Bound states of a waveguide link with two leads

· A → · · · · ·
← B · · · · · ·
· C D E F · G H
I J · · K L M ·
· N O P Q · · ·
R S · · T · · ·

A to T are unit squares. Each arrow continues its row or column to infinity. With hard walls, bound the eigenvalues λₙ of −∇² below the continuum.

Bounds are rounded outwards (lower ones down, upper ones up). Gaps and binding energies come from the printed numbers.

The leads are 1 wide, so the continuum's edge is π² = 9.869604. Hersch's method gives each shared border its own number p, and adds p∫ψ² over that border to the energy on one side and −p∫ψ² on the other, which changes nothing in total. Each piece then separates into intervals with these Robin coefficients at their ends (∞ at walls), and λ₁ is at least the lowest piece's level. The table gives each interval's two coefficients and its ground state, with rounded constants and coordinates measured within the piece, and adds up the exact levels, each rounded down.

piece | x ends: ground state | y ends: ground state | level ≥
A | (∞, 2.07): sin(2.30x) | (−0.9, ∞): sin(0.542(1−y)) | 5.30 + 0.29 = 5.59
B | (2.07, ∞): sin(2.30(1−x)) | (−0.3, 0.9): sin(0.524(1−y) + 0.53) | 5.30 + 0.27 = 5.57
C | (∞, 2): sin(2.29x) | (0, 0.3): cos(0.522y) | 5.23 + 0.27 = 5.50
D | (−2, 1.9): cosh(2.00(1−x) + 1.8) | (∞, ∞): sin(πy) | −4.01 + 9.86 = 5.85
E | (−1.9, −0.7): cosh(2.04(1−x) − 0.36) | (∞, ∞): sin(πy) | −4.15 + 9.86 = 5.71
F | (0.7, ∞): sin(1.92(1−x)) | (−0.3, ∞): sin(1.35(1−y)) | 3.68 + 1.82 = 5.50
G | (∞, 2.1): sin(2.31x) | (−0.9, ∞): sin(0.542(1−y)) | 5.33 + 0.29 = 5.62
H | (−2.1, ∞): sinh(2.03(1−x)) | (∞, ∞): sin(πy) | −4.12 + 9.86 = 5.74
I | (∞, −2.1): sinh(2.03x) | (∞, ∞): sin(πy) | −4.12 + 9.86 = 5.74
J | (2.1, ∞): sin(2.31(1−x)) | (0.3, 0): cos(0.522(1−y)) | 5.33 + 0.27 = 5.60
K | (∞, 2): sin(2.29x) | (0.1, 0.3): cos(0.615y − 0.16) | 5.23 + 0.37 = 5.60
L | (−2, 0.4): cosh(2.05(1−x) + 0.20) | (∞, ∞): sin(πy) | −4.19 + 9.86 = 5.67
M | (−0.4, ∞): sin(1.26(1−x)) | (∞, 0.9): sin(1.99y) | 1.59 + 3.97 = 5.56
N | (∞, 2): sin(2.29x) | (0.9, −0.3): sin(0.524y + 0.53) | 5.23 + 0.27 = 5.50
O | (−2, 1.8): cosh(2.00(1−x) + 1.5) | (∞, ∞): sin(πy) | −4.02 + 9.86 = 5.84
P | (−1.8, −1.3): cosh(2.07(1−x) − 0.74) | (∞, ∞): sin(πy) | −4.29 + 9.86 = 5.57
Q | (1.3, ∞): sin(2.12(1−x)) | (2.1, −0.1): sin(1.02y + 0.45) | 4.49 + 1.04 = 5.53
R | (∞, −2.1): sinh(2.03x) | (∞, ∞): sin(πy) | −4.12 + 9.86 = 5.74
S | (2.1, ∞): sin(2.31(1−x)) | (∞, −0.9): sin(0.542y) | 5.33 + 0.29 = 5.62
T | (∞, ∞): sin(πx) | (∞, −2.1): sinh(2.03y) | 9.86 − 4.12 = 5.74

The leads at A and B, with p = −2.07, have π² − 2.07² ≥ 5.58. So λ₁ ≥ 5.50.

Cutting off a lead 1.5 widths down with a Robin wall of coefficient κ leaves a tail that costs at least its threshold minus κ². So λₙ is at least the smaller of that and the cut region's n-th level, which finite elements bound by Lehmann–Goerisch. The same functions, with tails that decay at the rate κ, give upper bounds. Binding is the edge minus the upper bound.

n | κ | lower | upper | binding/edge | gap/binding
1 | 1.764 | 6.75347 | 6.75369 | 31.6% | 0.0071%
2 | 1.658 | 7.11705 | 7.11733 | 27.9% | 0.010%
3 | 1.564 | 7.42186 | 7.42227 | 24.8% | 0.017%
4 | 1.182 | 8.46979 | 8.47011 | 14.2% | 0.023%
5 | 1.131 | 8.58891 | 8.58925 | 13.0% | 0.027%
6 | 0.9656 | 8.93636 | 8.93690 | 9.45% | 0.058%
7 | 0.3383 | 9.7539 | 9.7551 | 1.16% | 1.0%

Neumann cuts at the arrows' tails leave level 8 at or above 10.48, so exactly seven levels lie below the edge. The maps give the trial probabilities in percent (uncertified), with the sign of ψ, or ± where both signs matter.

n = 1, with 3% in the leads:
 ·  2  ·  ·  ·  ·  ·  ·
 · 15  ·  ·  ·  ·  ·  ·
 · 27  5 <1 <1  · <1 <1
 4 26  ·  · <1 <1 <1  ·
 · 14  2 <1 <1  ·  ·  ·
<1  2  ·  · <1  ·  ·  ·

n = 2, with under 1% in the leads:
  ·  <1   ·   ·   ·   ·   ·   ·
  ·  <1   ·   ·   ·   ·   ·   ·
  ·  <1  <1  +1  +9   ·  <1  <1
 <1  <1   ·   · +41  +9  +1   ·
  ·  <1  <1  +6 +30   ·   ·   ·
 <1  <1   ·   ·  +3   ·   ·   ·

n = 3, with 7% in the leads:
  ·  −7   ·   ·   ·   ·   ·   ·
  · −25   ·   ·   ·   ·   ·   ·
  ·  −7  −2  <1  <1   ·  <1  <1
 +1  +9   ·   ·  <1  <1  <1   ·
  · +27  +6  <1  <1   ·   ·   ·
 +1  +8   ·   ·  <1   ·   ·   ·

n = 4, with 8% in the leads:
  · −12   ·   ·   ·   ·   ·   ·
  · −12   ·   ·   ·   ·   ·   ·
  · +13  +5  +1  +1   ·  +1  <1
 +2 +11   ·   ·  +1  +1  +2   ·
  · −11  −4  −2  −2   ·   ·   ·
 −2  −9   ·   ·  <1   ·   ·   ·

n = 5, with 1% in the leads:
  ·  +1   ·   ·   ·   ·   ·   ·
  ·  +1   ·   ·   ·   ·   ·   ·
  ·  −1  <1  <1  +1   · +29  +6
 <1  −1   ·   ·  ±1 +10 +31   ·
  ·  +2  <1  −3  −9   ·   ·   ·
 <1  +1   ·   ·  −2   ·   ·   ·

n = 6, with under 1% in the leads (rounding makes the sum 99%):
  ·  <1   ·   ·   ·   ·   ·   ·
  ·  <1   ·   ·   ·   ·   ·   ·
  ·  −1  <1  +8 +21   · −10  −2
 <1  −1   ·   · +13  ±2  −7   ·
  ·  +1  <1  −8 −20   ·   ·   ·
 <1  +1   ·   ·  −4   ·   ·   ·

n = 7, with 26% in the leads:
  · +12   ·   ·   ·   ·   ·   ·
  ·  ±3   ·   ·   ·   ·   ·   ·
  ·  −9  −7  −2  <1   ·  <1  <1
 +6 +16   ·   ·  +1  <1  <1   ·
  ·  ±3  −1  <1  <1   ·   ·   ·
 −3 −11   ·   ·  <1   ·   ·   ·